Three-index conditions on a few orbitals: triplet Se₂, (8e, 6o)

The bond length is set to 2.17 Å. H is the Coulomb Hamiltonian of 8 electrons in the 6 natural orbitals of a ³B₁g CASSCF/def2-TZVP solution, with 30 inner orbitals (8 ag, 1 b₁g, 3 b₂g, 3 b₃g, 1 au, 8 b₁u, 3 b₂u, 3 b₃u) kept full. This finite model is defined by its integrals in double precision, and its lower bounds say nothing about the continuum.

Orbitals (D2h labels; main atomic weights):
1 (b₂u), 2 (b₃u): π; Se 4p 99%
3 (ag): σ; Se 4p 96%
4 (b₂g), 5 (b₃g): π*; Se 4p 100%
6 (b₁u): σ*; Se 4p 83%, Se 4s 12%

The determinant Φ with occupations |222110⟩ and unpaired spins up lies at −4799.6925 hartree. E is H's lowest triplet eigenvalue, in millihartree (mEh) from there, and −E will be called the correlation energy. On which orbitals must T1 and T2′ be imposed to mend the DQG lower bound?

Energy bounds are rounded outwards (lower ones down, upper ones up). The gaps and percentages that follow come from the printed numbers.

⟨H⟩ is linear in the one- and two-electron density matrices (the moments), so its minimum under conditions that every state obeys is a lower bound, here certified in interval arithmetic. The minimizing moments are called the optimum. With annihilators a, occupations n = a†a and their total N, ⟨B†B⟩ ≥ 0 for any linear combination B of monomials aa (D), a†a† (Q) or a†a (G). For aaa (T1) or a†aa (T2), the three-electron terms cancel in ⟨B†B + BB†⟩ ≥ 0. T2′ is ⟨B†B + CC†⟩ ≥ 0, where C is of type a†aa and B adds single annihilators to it. With S_z = S = 1, the sum rules are ⟨X(N↑ − 5)⟩ = ⟨X(N↓ − 3)⟩ = ⟨XS₊⟩ = 0 for X = 1 or a†a.

Full CI (14 ³B₁g functions) gives a state Ψ with the leading weights |222110⟩ 0.940, |112220⟩ 0.026, |211211⟩ 0.012, |121121⟩ 0.012, |220112⟩ 0.0073, |110222⟩ 0.0015 and occupations 1.959, 1.959, 1.958, 1.040, 1.040, 0.044. Ψ proves E ≤ −44.5521 and is numerically exact, so a lower bound's gap to that is its own slack. DQG gives E ≥ −45.986 in 0.07 s, a gap of 1.4339 mEh, or 3.2% of the correlation energy.

Restricted to k orbitals, T1 and T2′ are matrices with one row for each operator, or C(2k,3) + 2k C(2k,2) + 2k rows. The DQG optimum, with (uncertified) occupations 1.957, 1.957, 1.954, 1.042, 1.042, 0.049, violates them by over 10⁻⁵ on 0 of the 15 pairs, 6 of the 20 triples and 15 of the 15 quadruples of orbitals. An eigenvalue is the least value of a condition's mean square over B with coefficients of norm 1. Each line below adds the conditions on one of the most violated sets to DQG, or on all sets of a size at once, as separate matrices.
orbitals | rows | lowest eigenvalue | E ≥ | DQG gap closed
{1,3,6} | 116 | −0.00054 | −45.955 | 2.2%
{2,3,6} | 116 | −0.00054 | −45.955 | 2.2%
{1,3,5} | 116 | −0.00049 | −45.981 | 0.3%
{1,3,5,6} | 288 | −0.0015 | −45.901 | 5.9%
{2,3,4,6} | 288 | −0.0015 | −45.901 | 5.9%
{1,2,3,6} | 288 | −0.00098 | −45.820 | 12%
{1,3,4,6} | 288 | −0.00054 | −45.946 | 2.8%
all pairs | 480 | – | −45.986 | 0%
all triples | 2320 | – | −45.910 | 5.3%
all quadruples | 4320 | – | −45.768 | 15%

Now grow the best of those quadruples, 1, 2 [π], 3 [σ] and 6 [σ*], by adding each time the orbital that exposes the lowest eigenvalue. The DQG optimum violates T1 on the set. Take B₁ = a₃↓a₁↓a₁↑ and B₂ = a₆↓a₆↑a₃↓ (braces are anticommutators).
rounded mean of | Ψ | DQG
{B₁†, B₁} = n₁↑n₁↓n₃↓ + (1−n₁↑)(1−n₁↓)(1−n₃↓) = 1 − n₁↑ − n₁↓ − n₃↓ + n₁↑n₁↓ + n₁↑n₃↓ + n₁↓n₃↓ | 0.94684 | 0.94329
{B₂†, B₂} = n₃↓n₆↑n₆↓ + (1−n₃↓)(1−n₆↑)(1−n₆↓) | 0.00104 | 0.00038
{B₁†, B₂} = [n₃↓ + (1−n₃↓)]a†₁↑a†₁↓a₆↓a₆↑ = a†₁↑a†₁↓a₆↓a₆↑ | −0.02201 | −0.02529
In the last column the cross term's size exceeds the Cauchy–Schwarz limit √(0.94329×0.00038) = 0.01893. For B = B₁ + 27B₂, ⟨B†B + BB†⟩ = 0.94329 + 729×0.00038 − 54×0.02529 = −0.14535, against 0.51646 in Ψ.
The DQG optimum violates T2′ on the set. Take B₁ = a†₆↑a₃↓a₂↑ and B₂ = a†₂↓a₆↓a₃↓.
rounded mean of | Ψ | DQG
{B₁†, B₁} = n₂↑n₃↓(1−n₆↑) + (1−n₂↑)(1−n₃↓)n₆↑ = n₆↑ + n₂↑n₃↓ − n₂↑n₆↑ − n₃↓n₆↑ | 0.96591 | 0.96216
{B₂†, B₂} = (1−n₂↓)n₃↓n₆↓ + n₂↓(1−n₃↓)(1−n₆↓) | 0.00118 | 0.00036
{B₁†, B₂} = −[n₃↓ + (1−n₃↓)]a†₂↑a†₂↓a₆↓a₆↑ = −a†₂↑a†₂↓a₆↓a₆↑ | 0.02201 | 0.02529
In the last column the cross term's size exceeds the Cauchy–Schwarz limit √(0.96216×0.00036) = 0.01861. For B = B₁ − 27B₂, ⟨B†B + BB†⟩ = 0.96216 + 729×0.00036 − 54×0.02529 = −0.14106, against 0.63759 in Ψ. With 288 rows on {1,2,3,6} (0.1 s), E ≥ −45.820: 12% of the DQG gap is closed.

Adding orbital 4 or 5 would expose an eigenvalue of −0.0015 or −0.0015, so 4 [π*] is next. The previous optimum violates T1 on the enlarged set. Take B₁ = a₃↓a₃↑a₂↓, B₂ = a₆↓a₆↑a₂↓ and B₃ = a₆↑a₄↓a₃↓.
rounded mean of | Ψ | optimum
{B₁†, B₁} = n₂↓n₃↑n₃↓ + (1−n₂↓)(1−n₃↑)(1−n₃↓) = 1 − n₂↓ − n₃↑ − n₃↓ + n₂↓n₃↑ + n₂↓n₃↓ + n₃↑n₃↓ | 0.9417 | 0.9367
{B₂†, B₂} = n₂↓n₆↑n₆↓ + (1−n₂↓)(1−n₆↑)(1−n₆↓) | 0.0338 | 0.0353
{B₃†, B₃} = n₃↓n₄↓n₆↑ + (1−n₃↓)(1−n₄↓)(1−n₆↑) | 0.0119 | 0.0129
{B₁†, B₂} = [n₂↓ + (1−n₂↓)]a†₃↑a†₃↓a₆↓a₆↑ = a†₃↑a†₃↓a₆↓a₆↑ | −0.0890 | −0.0928
{B₁†, B₃} = [n₃↓ + (1−n₃↓)]a†₂↓a†₃↑a₆↑a₄↓ = a†₂↓a†₃↑a₆↑a₄↓ | −0.0823 | −0.0878
{B₂†, B₃} = −[n₆↑ + (1−n₆↑)]a†₂↓a†₆↓a₄↓a₃↓ = −a†₂↓a†₆↓a₄↓a₃↓ | 0.0186 | 0.0208
For B = B₁ − 6B₂ + 14B₃, the last column gives ⟨B†B + BB†⟩ = 0.9367 + 36×0.0353 + 196×0.0129 + 12×0.0928 − 28×0.0878 − 168×0.0208 = −0.1033, against 0.1297 in Ψ.
The previous optimum violates T2′ on the enlarged set. Take B₁ = a†₃↑a₆↓a₄↓, B₂ = a†₆↑a₄↓a₃↓ and B₃ = a†₆↑a₆↓a₂↓.
rounded mean of | Ψ | optimum
{B₁†, B₁} = (1−n₃↑)n₄↓n₆↓ + n₃↑(1−n₄↓)(1−n₆↓) = n₃↑ − n₃↑n₄↓ − n₃↑n₆↓ + n₄↓n₆↓ | 0.9414 | 0.9366
{B₂†, B₂} = n₃↓n₄↓(1−n₆↑) + (1−n₃↓)(1−n₄↓)n₆↑ | 0.0336 | 0.0352
{B₃†, B₃} = n₂↓(1−n₆↑)n₆↓ + (1−n₂↓)n₆↑(1−n₆↓) | 0.0120 | 0.0128
{B₁†, B₂} = [n₄↓ + (1−n₄↓)]a†₆↑a†₆↓a₃↓a₃↑ = a†₆↑a†₆↓a₃↓a₃↑ | −0.0890 | −0.0928
{B₁†, B₃} = −[n₆↓ + (1−n₆↓)]a†₄↓a†₆↑a₃↑a₂↓ = −a†₄↓a†₆↑a₃↑a₂↓ | 0.0823 | 0.0878
{B₂†, B₃} = [(1−n₆↑) + n₆↑]a†₃↓a†₄↓a₆↓a₂↓ = a†₃↓a†₄↓a₆↓a₂↓ | −0.0186 | −0.0208
For B = B₁ − 6B₂ − 14B₃, the last column gives ⟨B†B + BB†⟩ = 0.9366 + 36×0.0352 + 196×0.0128 + 12×0.0928 − 28×0.0878 − 168×0.0208 = −0.1266, against 0.1418 in Ψ. With 580 rows on {1,2,3,4,6} (0.2 s), E ≥ −45.668: 22% of the DQG gap is closed.

Orbital 5 [π*] comes last. The previous optimum violates T1 on the enlarged set. Take B₁ = a₃↓a₂↓a₁↓, B₂ = a₅↓a₄↓a₃↓ and B₃ = a₆↓a₄↓a₁↓.
rounded mean of | Ψ | optimum
{B₁†, B₁} = n₁↓n₂↓n₃↓ + (1−n₁↓)(1−n₂↓)(1−n₃↓) = 1 − n₁↓ − n₂↓ − n₃↓ + n₁↓n₂↓ + n₁↓n₃↓ + n₂↓n₃↓ | 0.94114 | 0.93723
{B₂†, B₂} = n₃↓n₄↓n₅↓ + (1−n₃↓)(1−n₄↓)(1−n₅↓) | 0.03327 | 0.03483
{B₃†, B₃} = n₁↓n₄↓n₆↓ + (1−n₁↓)(1−n₄↓)(1−n₆↓) | 0.01192 | 0.01270
{B₁†, B₂} = [n₃↓ + (1−n₃↓)]a†₁↓a†₂↓a₅↓a₄↓ = a†₁↓a†₂↓a₅↓a₄↓ | 0.15963 | 0.16133
{B₁†, B₃} = [n₁↓ + (1−n₁↓)]a†₂↓a†₃↓a₆↓a₄↓ = a†₂↓a†₃↓a₆↓a₄↓ | −0.07310 | −0.07839
{B₂†, B₃} = [n₄↓ + (1−n₄↓)]a†₃↓a†₅↓a₆↓a₁↓ = a†₃↓a†₅↓a₆↓a₁↓ | −0.01862 | −0.02057
For B = B₁ − 10B₂ − 11B₃, the last column gives ⟨B†B + BB†⟩ = 0.93723 + 100×0.03483 + 121×0.01270 − 20×0.16133 + 22×0.07839 − 220×0.02057 = −0.07049, against 0.02966 in Ψ.
The previous optimum violates T2′ on the enlarged set. Take B₁ = a†₃↑a₆↓a₅↓, B₂ = a†₆↑a₅↓a₃↓ and B₃ = a†₆↑a₆↓a₁↓.
rounded mean of | Ψ | optimum
{B₁†, B₁} = (1−n₃↑)n₅↓n₆↓ + n₃↑(1−n₅↓)(1−n₆↓) = n₃↑ − n₃↑n₅↓ − n₃↑n₆↓ + n₅↓n₆↓ | 0.94144 | 0.93738
{B₂†, B₂} = n₃↓n₅↓(1−n₆↑) + (1−n₃↓)(1−n₅↓)n₆↑ | 0.03358 | 0.03434
{B₃†, B₃} = n₁↓(1−n₆↑)n₆↓ + (1−n₁↓)n₆↑(1−n₆↓) | 0.01197 | 0.01358
{B₁†, B₂} = [n₅↓ + (1−n₅↓)]a†₆↑a†₆↓a₃↓a₃↑ = a†₆↑a†₆↓a₃↓a₃↑ | −0.08898 | −0.09262
{B₁†, B₃} = −[n₆↓ + (1−n₆↓)]a†₅↓a†₆↑a₃↑a₁↓ = −a†₅↓a†₆↑a₃↑a₁↓ | 0.08226 | 0.08878
{B₂†, B₃} = [(1−n₆↑) + n₆↑]a†₃↓a†₅↓a₆↓a₁↓ = a†₃↓a†₅↓a₆↓a₁↓ | −0.01862 | −0.02057
For B = B₁ − 7B₂ − 16B₃, the last column gives ⟨B†B + BB†⟩ = 0.93738 + 49×0.03434 + 256×0.01358 + 14×0.09262 − 32×0.08878 − 224×0.02057 = −0.05544, against 0.09370 in Ψ. With 1,024 rows on {1,2,3,4,5,6} (0.4 s), E ≥ −44.6376: 94% of the DQG gap is closed, and 0.0855 mEh (0.19% of the correlation energy) is left.

Leaving one orbital out loses part of the full gain, from DQG to T1 and T2′ on all orbitals:
orbital | occupation in Ψ | E ≥ | share of the full gain lost
1 [π] | 1.959 | −45.802 | 86%
2 [π] | 1.959 | −45.802 | 86%
3 [σ] | 1.958 | −45.852 | 90%
4 [π*] | 1.040 | −45.668 | 76%
5 [π*] | 1.040 | −45.668 | 76%
6 [σ*] | 0.044 | −45.834 | 89%